Certified correlations of the spin-(½, 1) Heisenberg chain with four-spin exchange

Each cell n ∈ ℤ has spins aₙ and bₙ of lengths ½ and 1 (ħ = 1), and

H = Σₙ [aₙ·bₙ + bₙ·aₙ₊₁ − 0.1 [(aₙ·bₙ)(aₙ₊₁·bₙ₊₁) + (bₙ·aₙ₊₁)(bₙ₊₁·aₙ₊₂)]].

Bound the mean of O = bₙ·bₙ₊₁, averaged over n, in every ground state, and then other correlations.

Bounds are rounded outwards (lower ones down, upper ones up). Widths come from the printed bounds.

The spectrum of O runs from −2 to 1. A matrix-product state of bond dimension χ = 32 has energy at most U = −1.56531 per cell. A ground state of H is a trial state for H + tΣₙO, so if that operator's energy is at least L(t), then t⟨O⟩ ≥ L(t) − U.

For t = 0.25, that operator is the sum of the translates of

K = 0.507 a₂·b₂ + 0.493 a₃·b₃ + 0.493 b₁·a₂ + 0.507 b₂·a₃ − 0.1 (a₂·b₂)(a₃·b₃) − 0.1 (b₁·a₂)(b₂·a₃) + 0.125 b₁·b₂ + 0.125 b₂·b₃.

The lowest sectors of K begin at −1.308 for total spin 0, −1.336 for 1 and −1.364 for 2. So ⟨O⟩ ≥ (−1.364 + 1.56531)/0.25 ≥ 0.805.

For t = −2, take

K = 0.65 a₂·b₂ + 0.35 a₃·b₃ + 0.35 b₁·a₂ + 0.65 b₂·a₃ − 0.1 (a₂·b₂)(a₃·b₃) − 0.1 (b₁·a₂)(b₂·a₃) − b₁·b₂ − b₂·b₃.

The lowest sectors of K begin at −2.403 for total spin 1, −3.512 for 2 and −2.297 for 3. So ⟨O⟩ ≤ (−3.512 + 1.56531)/(−2) ≤ 0.974.

Averaged over translations, any state's density matrix on the consecutive sites a₁, b₁, a₂, b₂, a₃, b₃, a₄, b₄, a₅ (written a₁…a₅) has equal marginals on its first and last seven spins. Minimizing the energy over all such matrices, at round values of t picked with hindsight from the optimization below, gives:

t | L(t) | ⟨O⟩
−0.2 | −1.7415 | ≤ 0.881
−0.1 | −1.6532 | ≤ 0.879
−0.05 | −1.6095 | ≤ 0.884
0.05 | −1.5232 | ≥ 0.842
0.1 | −1.4806 | ≥ 0.847
0.2 | −1.3967 | ≥ 0.843

With t optimized for each side, and shown rounded, the interval closes as follows. Each row rests on separate certificates, which are not printed. Widths are fractions of the operator's spectral range.

best cluster tried of each length, by L(0) | L(0) | best t (lower, upper) | ⟨O⟩ | width | time
b₁…b₃ | −1.592 | 0.294, −1.4 | 0.820 to 0.973 | 5.1% | 0.07 s
a₁…b₃ | −1.577 | 0.278, −0.54 | 0.828 to 0.946 | 3.9% | 0.09 s
b₁…b₄ | −1.5681 | 0.172, −0.22 | 0.841 to 0.897 | 1.9% | 0.2 s
a₁…b₄ | −1.5680 | 0.17, −0.21 | 0.841 to 0.897 | 1.9% | 0.4 s
a₁…a₅ | −1.56611 | 0.09, −0.11 | 0.847 to 0.879 | 1.1% | 4 s

Without any U, a₁…a₅ allows −1.501 to 1; with U = −1.04999 (χ = 1), −0.669 to 1; with U = −1.5555 (χ = 2), 0.802 to 0.914; with U = −1.56507 (χ = 4), 0.845 to 0.881.

The same method bounds other means. The last two columns, from the density matrix that gives L(0) and from the trial state, are uncertified.

operator | spectral range | proved on a₁…a₅ | width | at L(0) | trial state
aₙ·bₙ | 1.5 | −0.751 to −0.702 | 3.3% | −0.727 | −0.727
(aₙ·bₙ)(aₙ₊₁·bₙ₊₁) | 1.5 | 0.528 to 0.596 | 4.5% | 0.562 | 0.561
aₙ·aₙ₊₁ | 1 | 0.177 to 0.192 | 1.5% | 0.184 | 0.183
bₙ·bₙ₊₁ | 3 | 0.847 to 0.879 | 1.1% | 0.864 | 0.859
aₙ·bₙ₊₁ | 1.5 | −0.348 to −0.298 | 3.3% | −0.323 | −0.317
aₙ·aₙ₊₂ | 1 | 0.101 to 0.134 | 3.3% | 0.118 | 0.111
bₙ·bₙ₊₂ | 3 | 0.677 to 0.745 | 2.3% | 0.713 | 0.694
aₙ·bₙ₊₂ | 1.5 | −0.317 to −0.231 | 5.7% | −0.277 | −0.257
aₙ·aₙ₊₃ | 1 | 0.064 to 0.142 | 7.8% | 0.111 | 0.094

These averages over n have consequences. The spins aₙ and bₙ are entangled for at least some n, as −0.702 < −0.5, the limit for separable states.